Borromean windows of ABCD and its parts, in soft-core wells

Particles move in the three-dimensional continuum at zero total momentum, with H = Σkᵢpᵢ² + gΣxᵢⱼ v(rᵢⱼ), p = −i∇ and v(r) = 1.5 exp(−(r/0.7)²) − exp(−r²). Here k = ħ²/2m is 1/4 for A, 1/10 for B, 1/4 for C and 1 for D, and x is 1 for AB, 1.4 for AC, 2.5 for AD, 0.5 for BC, 2.5 for BD and 2.9 for CD. For ABC, ABD, ACD, BCD and ABCD, numbered as written, bound the critical g above which H has negative spectrum. Which can be bound while none of their parts is?

Bounds are rounded outwards (lower ones down, upper ones up), which can only narrow a proved window. The table's ratios come from the printed bounds, and are also rounded outwards.

Counting nodes at zero energy shows that p² + gv first binds at g₀ ∈ [7.2314, 7.2315]. So a pair binds at g₀(kᵢ + kⱼ)/x, which is in [2.530, 2.532] for AB, [2.582, 2.583] for AC, [3.615, 3.616] for AD, [5.061, 5.063] for BC, [3.181, 3.182] for BD and [3.116, 3.118] for CD.
If the kinetic energy T is at least Σaᵢⱼpᵢⱼ², with each pᵢⱼ conjugate to rᵢⱼ, then H ≥ 0 for g ≤ g₀ min(a/x). The naive shares (kᵢ + kⱼ)/(number of bodies − 1) drop each pair's overall motion, and Hall and Post's (kᵢ + kⱼ)(mᵢ + mⱼ)/Σm do not. Better still, take a simplex with squared edges Dᵢⱼ, put (Dⱼₗ − Dᵢₗ)/2Dᵢⱼ of each spectator's pₗ into pᵢⱼ, match T whenever pᵢ = −pⱼ and the rest vanish, and tune D until a is nearly proportional to x. Shares and their equations are exact rationals, used unrounded, and decimals of a/x are rounded down. In the other direction, a trial state has negative energy above g = ⟨T⟩/⟨−Σxv⟩.

ABC. For AB, AC and BC, the naive a/x = (7/40, 5/28, 7/20) gives 1.265, and Hall and Post's (0.2722, 0.1587, 0.5444) gives only 1.147. Edges D₁₂ = 69, D₁₃ = 89 and D₂₃ = 89 give p₁₂ = (p₁ − p₂)/2, p₁₃ = (p₁ − p₃)/2 + (10/89)p₂ and p₂₃ = (p₂ − p₃)/2 + (10/89)p₁. Matching needs
a₁₂ + 0.1503 a₁₃ + 0.1503 a₂₃ ≈ 0.35
(1/4) a₁₂ + a₁₃ + 0.3750 a₂₃ ≈ 0.5
(1/4) a₁₂ + 0.3750 a₁₃ + a₂₃ ≈ 0.35
so T ≈ 0.2720 p₁₂² + 0.3796 p₁₃² + 0.1396 p₂₃². Now a/x ≥ (0.2719, 0.2711, 0.2792), and nothing binds up to 1.960.

ABD. For AB, AD and BD, the naive a/x = (7/40, 1/4, 0.2200) gives 1.265, and Hall and Post's (0.3266, 1/6, 0.3226) gives only 1.205. Edges D₁₂ = 35, D₁₃ = 80 and D₂₃ = 72 give p₁₂ = (p₁ − p₂)/2 − (4/35)p₃, p₁₃ = (p₁ − p₃)/2 + (37/160)p₂ and p₂₃ = (p₂ − p₃)/2 + (5/16)p₁. Matching needs
a₁₂ + 0.0722 a₁₃ + 0.0352 a₂₃ ≈ 0.35
0.3773 a₁₂ + a₁₃ + 0.6602 a₂₃ ≈ 1.25
0.1488 a₁₂ + 0.5347 a₁₃ + a₂₃ ≈ 1.1
so T ≈ 0.2759 p₁₂² + 0.6906 p₁₃² + 0.6897 p₂₃². Now a/x ≥ (0.2758, 0.2762, 0.2758), and nothing binds up to 1.994.

ACD. For AC, AD and CD, the naive a/x = (5/28, 1/4, 0.2155) gives 1.291, and Hall and Post's (0.3174, 5/18, 0.2394) gives 1.731. Edges D₁₂ = 16, D₁₃ = 30 and D₂₃ = 29 give p₁₂ = (p₁ − p₂)/2 − (1/32)p₃, p₁₃ = (p₁ − p₃)/2 + (13/60)p₂ and p₂₃ = (p₂ − p₃)/2 + (7/29)p₁. Matching needs
a₁₂ + 0.0803 a₁₃ + 0.0669 a₂₃ ≈ 0.5
0.2822 a₁₂ + a₁₃ + 0.5496 a₂₃ ≈ 1.25
0.2197 a₁₂ + 0.5136 a₁₃ + a₂₃ ≈ 1.25
so T ≈ 0.3901 p₁₂² + 0.6966 p₁₃² + 0.8065 p₂₃². Now a/x ≥ (0.2786, 0.2786, 0.2780), and nothing binds up to 2.010.

BCD. For BC, BD and CD, the naive a/x = (7/20, 0.2200, 0.2155) gives 1.558, and Hall and Post's (0.6533, 0.3226, 0.1436) gives only 1.038. Edges D₁₂ = 31, D₁₃ = 42 and D₂₃ = 46 give p₁₂ = (p₁ − p₂)/2 + (2/31)p₃, p₁₃ = (p₁ − p₃)/2 + (5/28)p₂ and p₂₃ = (p₂ − p₃)/2 + (11/92)p₁. Matching needs
a₁₂ + 0.1033 a₁₃ + 0.1447 a₂₃ ≈ 0.35
0.1896 a₁₂ + a₁₃ + 0.3839 a₂₃ ≈ 1.1
0.3187 a₁₂ + 0.4605 a₁₃ + a₂₃ ≈ 1.25
so T ≈ 0.1488 p₁₂² + 0.7412 p₁₃² + 0.8613 p₂₃². Now a/x ≥ (0.2975, 0.2964, 0.2970), and nothing binds up to 2.143.

ABCD. For AB, AC, AD, BC, BD and CD, the naive a/x = (0.1166, 5/42, 1/6, 7/30, 0.1466, 0.1436) gives 0.843, and Hall and Post's (0.2578, 0.1503, 5/38, 0.5157, 0.2547, 0.1134) gives only 0.820. Edges D₁₂ = 68, D₁₃ = 85, D₁₄ = 135, D₂₃ = 80, D₂₄ = 124 and D₃₄ = 138 give p₁₂ = (p₁ − p₂)/2 − (5/136)p₃ − (11/136)p₄, p₁₃ = (p₁ − p₃)/2 + (6/85)p₂ + (3/170)p₄, p₁₄ = (p₁ − p₄)/2 + (28/135)p₂ + (53/270)p₃, p₂₃ = (p₂ − p₃)/2 + (17/160)p₁ + (7/80)p₄, p₂₄ = (p₂ − p₄)/2 + (67/248)p₁ + (29/124)p₃ and p₃₄ = (p₃ − p₄)/2 + (25/138)p₁ + (11/69)p₂. Matching needs
a₁₂ + 0.1844 a₁₃ + 0.0856 a₁₄ + 0.1550 a₂₃ + 0.0528 a₂₄ + 0.00047 a₃₄ ≈ 0.35
0.2881 a₁₂ + a₁₃ + 0.0922 a₁₄ + 0.3675 a₂₃ + 0.0013 a₂₄ + 0.1017 a₃₄ ≈ 0.5
0.3374 a₁₂ + 0.2327 a₁₃ + a₁₄ + 0.00035 a₂₃ + 0.5931 a₂₄ + 0.4640 a₃₄ ≈ 1.25
0.2146 a₁₂ + 0.3256 a₁₃ + 0.00012 a₁₄ + a₂₃ + 0.0708 a₂₄ + 0.1160 a₃₄ ≈ 0.35
0.1757 a₁₂ + 0.0028 a₁₃ + 0.5004 a₁₄ + 0.1702 a₂₃ + a₂₄ + 0.4348 a₃₄ ≈ 1.1
0.0019 a₁₂ + 0.2680 a₁₃ + 0.4848 a₁₄ + 0.3452 a₂₃ + 0.5386 a₂₄ + a₃₄ ≈ 1.25
so T ≈ 0.2074 p₁₂² + 0.2921 p₁₃² + 0.5239 p₁₄² + 0.1037 p₂₃² + 0.5218 p₂₄² + 0.6005 p₃₄². Now a/x ≥ (0.2073, 0.2086, 0.2095, 0.2074, 0.2087, 0.2070), and nothing binds up to 1.496.

Sums of correlated Gaussians (their number and time in brackets) give upper bounds. The last column is the critical g relative to the g at which one of the cluster's pairs first binds, so it is at most 1.
cluster | critical g ≥ | ≤, small basis | ≤, large basis | ratio
ABC | 1.960 | 2.382 (8, 0.09 s) | 2.320 (32, 0.7 s) | [0.774, 0.917]
ABD | 1.994 | 2.453 (8, 0.08 s) | 2.383 (32, 0.7 s) | [0.787, 0.942]
ACD | 2.010 | 2.471 (8, 0.1 s) | 2.402 (32, 0.6 s) | [0.778, 0.931]
BCD | 2.143 | 2.609 (8, 0.1 s) | 2.566 (32, 0.7 s) | [0.687, 0.824]
ABCD | 1.496 | 1.968 (10, 0.2 s) | 1.913 (48, 3.5 s) | [0.590, 0.757]
ABC is bound with no bound part for 2.320 < g ≤ 2.530. ABD is bound with no bound part for 2.383 < g ≤ 2.530. ACD is bound with no bound part for 2.402 < g ≤ 2.582. BCD is bound with no bound part for 2.566 < g ≤ 3.116. ABCD is bound with no bound part for 1.913 < g ≤ 1.960.